Order of two Bloch levels at Γ in a tetragonal lattice with space group P4₂2₁2

A particle in the infinite continuum has H = −∇² + V, with

V = 0.8 C₁ + 0.4 C₂ − 0.8 C₃
C₁ = cos x cos z + cos y cos z
C₂ = cos x sin 2z − cos y sin 2z
C₃ = sin x sin y cos 3z

The coordinates are the phases bᵢ·r of the cell's reciprocal basis, so ∇² = ∂x² + ∂y² + 0.25∂z², with energies in units of ħ²b₁²/2m. Reciprocal vectors G = (h, j, l) have integer entries, and |G|² = h² + j² + 0.25l².

At Bloch vector k = (0, 0, 0), sector A is even under (x, y, z) → (y, x, −z), and odd under (−x + π, y + π, −z + π). Sector B is even under (−x + π, y + π, −z + π), and odd under (−y, −x, −z). Bound their lowest levels, E_A and E_B, and Δ = E_B − E_A.

Bounds are rounded outwards (lower ones down, upper ones up). Percentages and bounds on Δ come from the printed numbers.

Term by term V ≥ −(0.8×2 + 0.4×2 + 0.8×1) = −3.2, and subdividing the cell proves V ≥ v = −1.61.

Sector A has symmetrized waves of kinetic energy 0.25, 1, 1.25, …, of which eleven are needed.

function | kinetic energy t | mean square
f₁ = cos z | 0.25 | 1/2
f₂ = cos x + cos y | 1 | 1
f₃ = cos x sin z − cos y sin z | 1.25 | 1/2
f₄ = cos x cos 2z + cos y cos 2z | 2 | 1/2
f₅ = cos x cos y cos z | 2.25 | 1/8
f₆ = sin x sin y cos 2z | 3 | 1/8
f₇ = cos x sin 3z − cos y sin 3z | 3.25 | 1/2
f₈ = cos 2x cos z + cos 2y cos z | 4.25 | 1/2
f₉ = cos 2x sin 2z − cos 2y sin 2z | 5 | 1/2
f₁₀ = sin x sin y cos 4z | 6 | 1/8
f₁₁ = sin 2x sin y cos 3z + sin x sin 2y cos 3z | 7.25 | 1/4

C₁f₁ = (1/2) f₂ + (1/2) f₄
C₂f₁ = (1/2) f₃ + (1/2) f₇
C₃f₁ = (1/2) f₆ + (1/2) f₁₀
Vf₁ = 0.4 f₂ + 0.2 f₃ + 0.4 f₄ − 0.4 f₆ + 0.2 f₇ − 0.4 f₁₀
C₁f₂ = f₁ + 2 f₅ + (1/2) f₈
C₂f₂ = (1/2) f₉
C₃f₂ = (1/2) f₁₁
Vf₂ = 0.8 f₁ + 1.6 f₅ + 0.4 f₈ + 0.2 f₉ − 0.4 f₁₁

So f₁ has energy θ = 0.25, and squared couplings (after normalization) w₂ = 0.4²×2 = 0.32, w₃ = 0.2² = 0.04, w₄ = 0.4² = 0.16, w₆ = 0.4²/4 = 0.04, w₇ = 0.2² = 0.04 and w₁₀ = 0.4²/4 = 0.04. Orthogonal to f₁ and f₂, H ≥ t + v ≥ 1.25 − 1.61 = −0.36. So E = −0.52 is a lower bound if the Schur complement of H − E on f₁ and f₂ is nonnegative. Each other function lowers that by at most the product of its couplings over t + v − E, which leaves 1/2 × [[a, b], [b, c]], with
a = 0.77 − 0.04/0.16 − 0.16/0.91 − 0.04/1.91 − 0.04/2.16 − 0.04/4.91 ≥ 0.296
c = 3.04 − 0.64/1.16 − 0.16/3.16 − 0.04/3.91 − 0.08/6.16 ≥ 2.414
b = 0.8
As a > 0 and ac ≥ b², E_A ≥ −0.52. From above, f₁ + u f₂ has energy (0.25 + 1.6 u + 2 u²)/(1 + 2 u²), and u = −0.38 gives E_A ≤ −0.05.

Sector B starts at t = 0.25, 1.25, 2, …, of which 15 are needed.

function | t | mean square
g₁ = sin z | 0.25 | 1/2
g₂ = cos x cos z − cos y cos z | 1.25 | 1/2
g₃ = cos x sin 2z + cos y sin 2z | 2 | 1/2
g₄ = cos x cos y sin z | 2.25 | 1/8
g₅ = sin 3z | 2.25 | 1/2
g₆ = sin x sin y sin 2z | 3 | 1/8
g₇ = cos x cos 3z − cos y cos 3z | 3.25 | 1/2
g₈ = cos 2x − cos 2y | 4 | 1
g₉ = cos 2x sin z + cos 2y sin z | 4.25 | 1/2
g₁₀ = cos x cos y sin 3z | 4.25 | 1/8
g₁₁ = sin 2x sin y sin z + sin x sin 2y sin z | 5.25 | 1/4
g₁₂ = sin x sin y sin 4z | 6 | 1/8
g₁₃ = cos 2x sin 3z + cos 2y sin 3z | 6.25 | 1/2
g₁₄ = cos 2x cos 4z − cos 2y cos 4z | 8 | 1/2
g₁₅ = sin 2x sin y sin 5z + sin x sin 2y sin 5z | 11.25 | 1/4

C₁g₁ = (1/2) g₃
C₂g₁ = (1/2) g₂ − (1/2) g₇
C₃g₁ = −(1/2) g₆ + (1/2) g₁₂
Vg₁ = 0.2 g₂ + 0.4 g₃ + 0.4 g₆ − 0.2 g₇ − 0.4 g₁₂
C₁g₃ = (1/2) g₁ + g₄ + (1/2) g₅ + (1/4) g₉ + g₁₀ + (1/4) g₁₃
C₂g₃ = (1/4) g₈ − (1/4) g₁₄
C₃g₃ = −(1/4) g₁₁ + (1/4) g₁₅
Vg₃ = 0.4 g₁ + 0.8 g₄ + 0.4 g₅ + 0.1 g₈ + 0.2 g₉ + 0.8 g₁₀ + 0.2 g₁₁ + 0.2 g₁₃ − 0.1 g₁₄ − 0.2 g₁₅

Here θ = 0.25, and w₂ = 0.2² = 0.04, w₃ = 0.4² = 0.16, w₆ = 0.4²/4 = 0.04, w₇ = 0.2² = 0.04 and w₁₂ = 0.4²/4 = 0.04. Keeping g₁ and g₃, with E = −0.433 below 1.25 − 1.61:
a = 0.683 − 0.04/0.073 − 0.04/1.823 − 0.04/2.073 − 0.04/4.823 ≥ 0.0855
c = 2.433 − 0.32/1.073 − 0.02/2.823 − 0.2/3.073 − 0.02/4.073 − 0.04/5.073 − 0.01/6.823 − 0.02/10.073 ≥ 2.0463
b = 0.4
As a > 0 and ac ≥ b², E_B ≥ −0.433. From above, g₁ + u g₃ has energy (0.25 + 0.8 u + 2 u²)/(1 + u²), and u = −0.22 gives E_B ≤ 0.163.

So far −0.383 ≤ Δ ≤ 0.683, which leaves the order open. Now let P project on a sector's n functions of least kinetic energy, listed above or not. Ritz's upper bound ignores the rest. Schur's lower bound keeps the couplings to them, but lowers V to −1.61 among them. Aronszajn's lowers W = V + 1.61 ≥ 0 to WP(PWP)⁻¹PW, and also bounds the second level, which Temple's inequality needs.

sector | n | Ritz (upper) | Schur | Aronszajn | Temple | (upper − best lower)/splitting | time
A | 1 | 0.25 | −0.95 | −0.75 | no bound | 340% | 4 ms
A | 3 | −0.07 | −0.36 | −0.31 | −0.78 | 82% | 4 ms
A | 7 | −0.174 | −0.230 | −0.226 | −0.309 | 18% | 5 ms
A | 16 | −0.2016 | −0.2105 | −0.2103 | −0.2412 | 3.0% | 7 ms
A | 36 | −0.20844 | −0.20867 | −0.20866 | −0.21037 | 0.075% | 10 ms
A | 81 | −0.2086345 | −0.2086360 | −0.2086360 | −0.2086560 | 0.00051% | 22 ms
B | 1 | 0.25 | −0.45 | −0.41 | no bound | 224% | 4 ms
B | 3 | 0.129 | 0.028 | 0.045 | −0.203 | 29% | 4 ms
B | 7 | 0.098 | 0.080 | 0.081 | 0.035 | 5.8% | 4 ms
B | 18 | 0.0870 | 0.0853 | 0.0853 | 0.0779 | 0.58% | 6 ms
B | 40 | 0.08587 | 0.08566 | 0.08566 | 0.08393 | 0.071% | 10 ms
B | 88 | 0.08569187 | 0.08569111 | 0.08569111 | 0.08567841 | 0.00026% | 19 ms

Hence 0.29432561 ≤ Δ ≤ 0.29432787, and A is lower. Among all the levels at this k (uncertified), E_A is band 2 and E_B is band 3.

First-order perturbation theory gives Δ = 0, missing the splitting. Second order gives 0.25 − 0.32/0.75 − 0.04/1 − 0.16/1.75 − 0.04/2.75 − 0.04/3 − 0.04/5.75 ≈ −0.34293 for A, which is provably too low, by about 46% of |Δ|. For B it gives 0.25 − 0.04/1 − 0.16/1.75 − 0.04/2.75 − 0.04/3 − 0.04/5.75 ≈ 0.08374, which is provably too low, by about 0.66% of |Δ|.

Against E_A ≈ −0.2086, at n = 7 the Ritz value, −0.1749, is 0.0337 too high and the Schur bound, −0.2298, is 0.0212 too low. The omitted part of the state has mean kinetic energy 4.0 and mean potential −0.2 (uncertified), where the bound assumes −1.61. Giving every omitted function the least of their kinetic energies, 3, makes the Schur bound −0.2628, which multiplies its error by 2.6. Using the floor −3.2 instead makes the Schur bound −0.4097, which multiplies its error by 9.5.